Order of two Bloch levels at Γ in a tetragonal lattice with space group P4cc

A particle in the infinite continuum has H = −∇² + V, with

V = −0.6 C₁ − 0.4 C₂ − 0.3 C₃
C₁ = cos x + cos y
C₂ = sin 2x sin y cos z − sin x sin 2y cos z
C₃ = cos x sin 2z + cos y sin 2z

The coordinates are the phases bᵢ·r of the cell's reciprocal basis, so ∇² = ∂x² + ∂y² + 1.5∂z², with energies in units of ħ²b₁²/2m. Reciprocal vectors G = (h, j, l) have integer entries, and |G|² = h² + j² + 1.5l².

At Bloch vector k = (0, 0, 0), sector A is even under (x, y, z) → (−x, y, z + π), and odd under (−y, −x, z + π). Sector B is even under (−x, y, z + π), and odd under (x, −y, z + π). Bound their lowest levels, E_A and E_B, and Δ = E_B − E_A.

Bounds and percentage ranges are rounded outwards (lower limits down, upper ones up). Percentages and bounds on Δ come from the printed numbers.

Term by term V ≥ −(0.6×2 + 0.4×2 + 0.3×2) = −2.6, and subdividing the cell proves V ≥ v = −1.81.

Sector A has symmetrized waves of kinetic energy 1, 3.5, 3.5, …, of which 14 are needed.

function | kinetic energy t | mean square
f₁ = cos x − cos y | 1 | 1
f₂ = sin x sin y cos z | 3.5 | 1/8
f₃ = cos 2x − cos 2y | 4 | 1
f₄ = cos 2x cos y − cos x cos 2y | 5 | 1/2
f₅ = sin 2x sin y cos z + sin x sin 2y cos z | 6.5 | 1/4
f₆ = cos x sin 2z − cos y sin 2z | 7 | 1/2
f₇ = cos 3x − cos 3y | 9 | 1
f₈ = sin 2x sin 2y cos z | 9.5 | 1/8
f₉ = cos 2x sin 2z − cos 2y sin 2z | 10 | 1/2
f₁₀ = cos 2x cos y sin 2z − cos x cos 2y sin 2z | 11 | 1/4
f₁₁ = sin 3x sin y cos z + sin x sin 3y cos z | 11.5 | 1/4
f₁₂ = sin 3x sin 2y cos z + sin 2x sin 3y cos z | 14.5 | 1/4
f₁₃ = cos 3x sin 2z − cos 3y sin 2z | 15 | 1/2
f₁₄ = sin 4x sin y cos z + sin x sin 4y cos z | 18.5 | 1/4

C₁f₁ = (1/2) f₃
C₂f₁ = f₂ − f₈ + (1/2) f₁₁
C₃f₁ = (1/2) f₉
Vf₁ = −0.4 f₂ − 0.3 f₃ + 0.4 f₈ − 0.15 f₉ − 0.2 f₁₁
C₁f₃ = (1/2) f₁ + f₄ + (1/2) f₇
C₂f₃ = (1/2) f₅ − (1/2) f₁₂ + (1/2) f₁₄
C₃f₃ = (1/2) f₆ + f₁₀ + (1/2) f₁₃
Vf₃ = −0.3 f₁ − 0.6 f₄ − 0.2 f₅ − 0.15 f₆ − 0.3 f₇ − 0.3 f₁₀ + 0.2 f₁₂ − 0.15 f₁₃ − 0.2 f₁₄

So f₁ has energy θ = 1, and squared couplings (after normalization) w₂ = 0.4²/8 = 0.02, w₃ = 0.3² = 0.09, w₈ = 0.4²/8 = 0.02, w₉ = 0.15²/2 = 0.01125 and w₁₁ = 0.2²/4 = 0.01. Orthogonal to f₁ and f₃, H ≥ t + v ≥ 3.5 − 1.81 = 1.69. So E = 0.937 is a lower bound if the Schur complement of H − E on f₁ and f₃ is nonnegative. Each other function lowers that by at most the product of its couplings over t + v − E, which leaves [[a, b], [b, c]], with
a = 0.063 − 0.02/0.753 − 0.02/6.753 − 0.01125/7.253 − 0.01/8.753 ≥ 0.0307
c = 3.063 − 0.18/2.253 − 0.01/3.753 − 0.01125/4.253 − 0.09/6.253 − 0.0225/8.253 − 0.01/11.753 − 0.01125/12.253 − 0.01/15.753 ≥ 2.9582
b = −0.3
As a > 0 and ac ≥ b², E_A ≥ 0.937. From above, f₁ + u f₃ has energy (1 − 0.6 u + 4 u²)/(1 + u²), and u = 0.099 gives E_A ≤ 0.971.

Sector B starts at t = 1, 2, 2.5, …, of which 20 are needed.

function | t | mean square
g₁ = sin y | 1 | 1/2
g₂ = cos x sin y | 2 | 1/4
g₃ = sin x cos z | 2.5 | 1/4
g₄ = sin x cos y cos z | 3.5 | 1/8
g₅ = sin 2y | 4 | 1/2
g₆ = cos 2x sin y | 5 | 1/4
g₇ = cos x sin 2y | 5 | 1/4
g₈ = sin 2x cos z | 5.5 | 1/4
g₉ = sin 2x cos y cos z | 6.5 | 1/8
g₁₀ = sin x cos 2y cos z | 6.5 | 1/8
g₁₁ = sin y sin 2z | 7 | 1/4
g₁₂ = cos x sin y sin 2z | 8 | 1/8
g₁₃ = sin 2x cos 2y cos z | 9.5 | 1/8
g₁₄ = sin 2y sin 2z | 10 | 1/4
g₁₅ = sin 3x cos z | 10.5 | 1/4
g₁₆ = cos 2x sin y sin 2z | 11 | 1/8
g₁₇ = cos x sin 2y sin 2z | 11 | 1/8
g₁₈ = sin x cos 3y cos z | 11.5 | 1/8
g₁₉ = sin 3x cos 2y cos z | 14.5 | 1/8
g₂₀ = sin 2x cos 3y cos z | 14.5 | 1/8

C₁g₁ = g₂ + (1/2) g₅
C₂g₁ = −(1/2) g₄ + (1/2) g₈ − (1/2) g₁₃ + (1/2) g₁₈
C₃g₁ = g₁₂ + (1/2) g₁₄
Vg₁ = −0.6 g₂ + 0.2 g₄ − 0.3 g₅ − 0.2 g₈ − 0.3 g₁₂ + 0.2 g₁₃ − 0.15 g₁₄ − 0.2 g₁₈
C₁g₂ = (1/2) g₁ + (1/2) g₆ + (1/2) g₇
C₂g₂ = (1/4) g₃ − (1/4) g₉ − (1/4) g₁₀ + (1/4) g₁₅ − (1/4) g₁₉ + (1/4) g₂₀
C₃g₂ = (1/2) g₁₁ + (1/2) g₁₆ + (1/2) g₁₇
Vg₂ = −0.3 g₁ − 0.1 g₃ − 0.3 g₆ − 0.3 g₇ + 0.1 g₉ + 0.1 g₁₀ − 0.15 g₁₁ − 0.1 g₁₅ − 0.15 g₁₆ − 0.15 g₁₇ + 0.1 g₁₉ − 0.1 g₂₀

Here θ = 1, and w₂ = 0.6²/2 = 0.18, w₄ = 0.2²/4 = 0.01, w₅ = 0.3² = 0.09, w₈ = 0.2²/2 = 0.02, w₁₂ = 0.3²/4 = 0.0225, w₁₃ = 0.2²/4 = 0.01, w₁₄ = 0.15²/2 = 0.01125 and w₁₈ = 0.2²/4 = 0.01. Keeping g₁ and g₂, with E = 0.67 below 2.5 − 1.81:
a = 0.33 − 0.01/1.02 − 0.09/1.52 − 0.02/3.02 − 0.0225/5.52 − 0.01/7.02 − 0.01125/7.52 − 0.01/9.02 ≥ 0.246
c = 0.665 − 0.005/0.02 − 0.09/2.52 − 0.005/4.02 − 0.01125/4.52 − 0.005/8.02 − 0.01125/8.52 − 0.005/12.02 ≥ 0.373
b = −0.3
As a > 0 and ac ≥ b², E_B ≥ 0.67. From above, g₁ + u g₂ has energy (1 − 0.6 u + u²)/(1 + 0.5 u²), and u = 0.52 gives E_B ≤ 0.85.

So far −0.301 ≤ Δ ≤ −0.087, which already puts B lower. Now let P project on a sector's n functions of least kinetic energy, listed above or not. Ritz's upper bound ignores the rest. Schur's lower bound keeps the couplings to them, but lowers V to −1.81 among them. Aronszajn's lowers W = V + 1.81 ≥ 0 to WP(PWP)⁻¹PW, and also bounds the second level, which Temple's inequality needs.

sector | n | Ritz (upper) | Schur | Aronszajn | Temple | (upper − best lower)/splitting | time
A | 1 | 1.000 | 0.899 | 0.904 | 0.780 | 60% | 5 ms
A | 3 | 0.993 | 0.915 | 0.918 | 0.891 | 47% | 4 ms
A | 7 | 0.9618 | 0.9559 | 0.9559 | 0.9444 | 3.7% | 5 ms
A | 17 | 0.9581 | 0.9568 | 0.9568 | 0.9535 | 0.81% | 6 ms
A | 38 | 0.9570542 | 0.9570530 | 0.9570530 | 0.9570439 | 0.00075% | 10 ms
B | 1 | 1.00 | −0.01 | 0.08 | no bound | 576% | 5 ms
B | 4 | 0.844 | 0.755 | 0.761 | 0.583 | 52% | 4 ms
B | 9 | 0.809 | 0.793 | 0.793 | 0.744 | 10% | 5 ms
B | 20 | 0.8014 | 0.7964 | 0.7965 | 0.7710 | 3.1% | 7 ms
B | 47 | 0.797326 | 0.797289 | 0.797290 | 0.796908 | 0.023% | 14 ms
B | 104 | 0.7972946 | 0.7972933 | 0.7972933 | 0.7972696 | 0.00081% | 40 ms

Hence −0.1597609 ≤ Δ ≤ −0.1597584, and B is lower. Among all the levels at this k (uncertified), E_A is band 5 and E_B is shared by bands 2 and 3.

First-order perturbation theory gives Δ = 0, missing the splitting. Second order gives 1 − 0.02/2.5 − 0.09/3 − 0.02/8.5 − 0.01125/9 − 0.01/10.5 ≈ 0.957445 for A, which is provably too high, by 0.24% to 0.25% of |Δ|. For B it gives 1 − 0.18/1 − 0.01/2.5 − 0.09/3 − 0.02/4.5 − 0.0225/7 − 0.01/8.5 − 0.01125/9 − 0.01/10.5 ≈ 0.774962, which is provably too low, by about 14% of |Δ|.

Against E_B ≈ 0.79729, at n = 9 the Ritz value, 0.80900, is 0.01171 too high and the Schur bound, 0.79323, is 0.00406 too low. The omitted part of the state has mean kinetic energy 7.4 and mean potential −0.3 (uncertified), where the bound assumes −1.81. Giving every omitted function the least of their kinetic energies, 5.5, makes the Schur bound 0.78173, which multiplies its error by 3.8. Using the floor −2.6 instead makes the Schur bound 0.78946, which multiplies its error by 1.9.